Choosing moments to bound the energy of a C₁₂H₈ hydrocarbon with two squares and one hexagon in the Pariser–Parr–Pople model

The molecule is C₁₂H₈, with the SMILES C=CC1=CC2=C(C=C1)C1=C2C=C1. Its 12 carbons, numbered in that order, have one π orbital each, and the 14 bonds are 1–2–…–8, 9–10–11–12, 3–8, 5–10, 6–9 and 9–12. The Hamiltonian is H = −t Σ hᵢⱼ + U Σ nᵢ↑nᵢ↓ + Σ Vᵢⱼ(nᵢ − 1)(nⱼ − 1), where hᵢⱼ = Σσ (c†ᵢσ cⱼσ + h.c.) hops along a bond. Here t = 2.4 eV and U = 11.26 eV. The geometry is idealized as flat, with bonds of 1.4 Å, regular rings, radial bonds from the rings and 120° angles in the chains; 1–2–3–4 is trans. The last sum has each pair of atoms once. At r Å apart, Vᵢⱼ is Ohno's form U/√(1 + (Ur/14.4)²) rounded to 0.01 eV, which at the shortest distances gives 7.59 eV at 1.40 Å, 6.11 eV at 1.98 Å and 5.25 eV at 2.425 Å.

E₀ is the lowest energy of this finite lattice model with 12 π electrons. Which of 12 families of constraints raise a lower bound on it most?

Bounds are rounded outwards (lower ones down, upper ones up). Unless stated otherwise, gaps and percentages come from the printed numbers.

The Hückel levels are ±6.210, ±4.678, ±3.172, ±2.616, ±1.758 and ±0.451 eV, so 12 free electrons close a shell below a gap of 0.902 eV, at a total of −37.77 eV. With the interaction, the best determinant found, which breaks spin symmetry with |n↑ − n↓| up to 0.54, gives E₀ ≤ −25.572 eV, and a Lanczos vector of spin 0 over 853,776 determinants gives E₀ ≤ −27.316 eV. Their difference, 1.744 eV, serves as the correlation energy.

A ground state makes the matrix ⟨A†B⟩ positive semidefinite for A, B in any list of operators, and has ⟨A†(Σnᵢ − 12)⟩ = 0, so the least ⟨H⟩ under these conditions is a lower bound. The first list has 1, cᵢσ, nᵢ, nᵢ↑nᵢ↓, cᵢ↑cᵢ↓, the spins Sᵢ and their adjoints. Averaging over spin rotations and particle–hole conjugation leaves 312 unknown moments, and the bound is −37.769 eV, which up to rounding is no better than dropping the interaction. No state has the optimal moments found. They make atom 2 empty, single and double with probabilities p₀ = 0.000, p₁ = 1.000 and p₂ = 0.000, for which Cauchy–Schwarz limits √(⟨h₁₂⟩² + ⟨h₂₃⟩²) to √(8p₁)(√p₀ + √p₂) = 0.00, yet they have √(1.798² + 0.842²) = 1.99.

At atom 3 the equations of motion are
  [c₃↑, H] = −2.4c₂↑ − 2.4c₄↑ − 2.4c₈↑ + 11.26n₃↓c₃↑ + φc₃↑,
  [n₃↓c₃↑, H] = 11.26n₃↓c₃↑ + φn₃↓c₃↑ − 2.4(n₃↓c₂↑ − S⁻₃c₂↓ + c†₂↓c₃↑c₃↓) − 2.4(n₃↓c₄↑ − S⁻₃c₄↓ + c†₄↓c₃↑c₃↓) − 2.4(n₃↓c₈↑ − S⁻₃c₈↓ + c†₈↓c₃↑c₃↓),
where φ = 7.59(n₂ − 1) + 7.59(n₄ − 1) + 7.59(n₈ − 1) + 5.25(n₁ − 1) + … is the potential of the other atoms.
They suggest some of these 12 candidates, each taken together with adjoints, spin-rotated images and i ↔ j:
- Hubbard operators: nᵢ↓cᵢ↑ on the 12 atoms
- hops: Σσ c†ᵢσ cⱼσ on the 14 bonds
- singlet pairs: cᵢ↑cⱼ↓ − cᵢ↓cⱼ↑ on the 14 bonds
- spin-dressed electrons: Sᶻᵢcⱼ↑ + S⁻ᵢcⱼ↓ on the 14 bonds
- charge-dressed electrons: nᵢcⱼ↑ on the 14 bonds
- pair-dressed holes: c†ⱼ↓cᵢ↑cᵢ↓ on the 14 bonds
- electron triples: cᵢ↑cᵢ↓cⱼ↑ on the 14 bonds
- distant charge dressings: nᵢcₖ↑ on the 17 pairs i, k two bonds apart
- distant hops: c†ᵢσ cₖσ′ on the 17 pairs i, k two bonds apart
- two-site density matrices: ρ ⪰ 0 on the 14 bonds
- three-site density matrices: ρ ⪰ 0 on the 21 connected triples
- stationarity conditions: ⟨[H, A†B]⟩ = 0, true of any eigenstate, for A and B of the form cᵢ↑ or nᵢ↓cᵢ↑

Each round tries every candidate left. The table gives the share of the remaining gap that it closes, and the best is kept. A row ends when its family is kept. We stop after five rounds. Figures for sets whose bounds aren't printed use unrounded values.

candidate | round 1 | round 2 | round 3 | round 4 | round 5
Hubbard operators | 46% | 28% | 34% | 7% | 6%
hops | 41% | 33%
singlet pairs | 25% | 6% | 0.2% | 3% | 4%
spin-dressed electrons | 0% | 32% | 52%
charge-dressed electrons | 38% | 15% | 11% | 12% | 15%
pair-dressed holes | 26% | 15% | 13% | 9% | 11%
electron triples | 0% | 4% | 0.5% | 1% | 1%
distant charge dressings | 0% | 2% | 0.5% | 8% | 18%
distant hops | 0% | 2% | 23% | 13%
two-site density matrices | 20% | 0% | 0% | 0% | 0%
three-site density matrices | 50%
stationarity conditions | 0% | 0% | 0% | 0% | 1%

round | added | moments | largest block | seconds for the kept set | E₀ ≥ | gap/correlation energy
1 | three-site density matrices | 1074 | 13 | 2.4 | −32.578 | 302%
2 | hops | 1312 | 27 | 3.9 | −30.844 | 202%
3 | spin-dressed electrons | 1550 | 40 | 5.7 | −29.006 | 97%
4 | distant hops | 2230 | 44 | 12 | −28.787 | 84%
5 | distant charge dressings | 2902 | 74 | 18 | −28.516 | 69%

The spin-dressed electrons work together with the three-site density matrices: they raise the bound by under 0.001 eV in round 1, but by 1.700 eV in round 2. Once the three-site density matrices are in, the gain from charge-dressed electrons falls from 3.944 eV to 0.797 eV. Leaving one family out of the final set multiplies its gap by 1.56 (three-site density matrices), 2.7 (hops), 2.2 (spin-dressed electrons), 1.30 (distant hops) and 1.23 (distant charge dressings).

Here are some uncertified moments of the optima found, beside the trial state's.

moment | round 1 | round 2 | round 5 | trial state
⟨n₁↑n₁↓⟩ | 0.136 | 0.141 | 0.153 | 0.159
⟨n₂↑n₂↓⟩ | 0.170 | 0.171 | 0.179 | 0.180
⟨n₃↑n₃↓⟩ | 0.132 | 0.175 | 0.201 | 0.207
⟨n₄↑n₄↓⟩ | 0.126 | 0.135 | 0.182 | 0.191
⟨n₅↑n₅↓⟩ | 0.110 | 0.126 | 0.204 | 0.208
⟨h₁₂⟩ | 1.585 | 1.580 | 1.682 | 1.743
⟨h₂₃⟩ | 0.911 | 0.915 | 0.790 | 0.688
⟨h₃₄⟩ | 1.230 | 1.194 | 1.233 | 1.307
⟨h₃₈⟩ | 1.143 | 1.153 | 1.068 | 1.048
⟨h₄₅⟩ | 1.157 | 1.164 | 1.144 | 1.075
⟨S₁·S₂⟩ | −0.415 | −0.403 | −0.424 | −0.445
⟨S₂·S₃⟩ | −0.173 | −0.179 | −0.112 | −0.072
⟨S₃·S₄⟩ | −0.351 | −0.309 | −0.244 | −0.242
⟨S₃·S₈⟩ | −0.292 | −0.281 | −0.186 | −0.155

The mean occupations per one-electron orbital, each rounded on its own, are:

level | round 1 | round 2 | round 5 | trial state
−6.210 | 1.996 | 1.995 | 1.980 | 1.981
−4.678 | 1.996 | 1.994 | 1.971 | 1.968
−3.172 | 1.981 | 1.978 | 1.957 | 1.939
−2.616 | 1.998 | 1.991 | 1.959 | 1.927
−1.758 | 1.964 | 1.960 | 1.920 | 1.889
−0.451 | 1.553 | 1.327 | 1.587 | 1.765
0.451 | 0.447 | 0.673 | 0.413 | 0.235
1.758 | 0.036 | 0.040 | 0.080 | 0.111
2.616 | 0.002 | 0.009 | 0.041 | 0.072
3.172 | 0.019 | 0.022 | 0.043 | 0.061
4.678 | 0.005 | 0.006 | 0.029 | 0.032
6.210 | 0.004 | 0.005 | 0.020 | 0.019

With the multipliers checked in interval arithmetic, the families kept give −28.516 ≤ E₀ ≤ −27.316 eV. For the plain Hubbard model on the same graph, in units of t, here is the bracket with the first list and Hubbard operators, and the share of it that one more family closes.

model | Hubbard, U = 1t | Hubbard, U = 2t | Hubbard, U = 4t
E₀ ≤ | −12.981 | −10.710 | −7.481
E₀ ≥ | −13.229 | −11.362 | −8.717
hops | 0% | 0% | 0%
singlet pairs | 0% | 0% | 0%
spin-dressed electrons | 54% | 56% | 55%
charge-dressed electrons | 13% | 12% | 14%
pair-dressed holes | 7% | 6% | 5%
electron triples | 0% | 0% | 0%
distant charge dressings | 19% | 11% | 5%
distant hops | 0% | 0% | 0%
two-site density matrices | 0% | 0% | 0%
three-site density matrices | 7% | 13% | 20%
stationarity conditions | 0% | 0% | 0%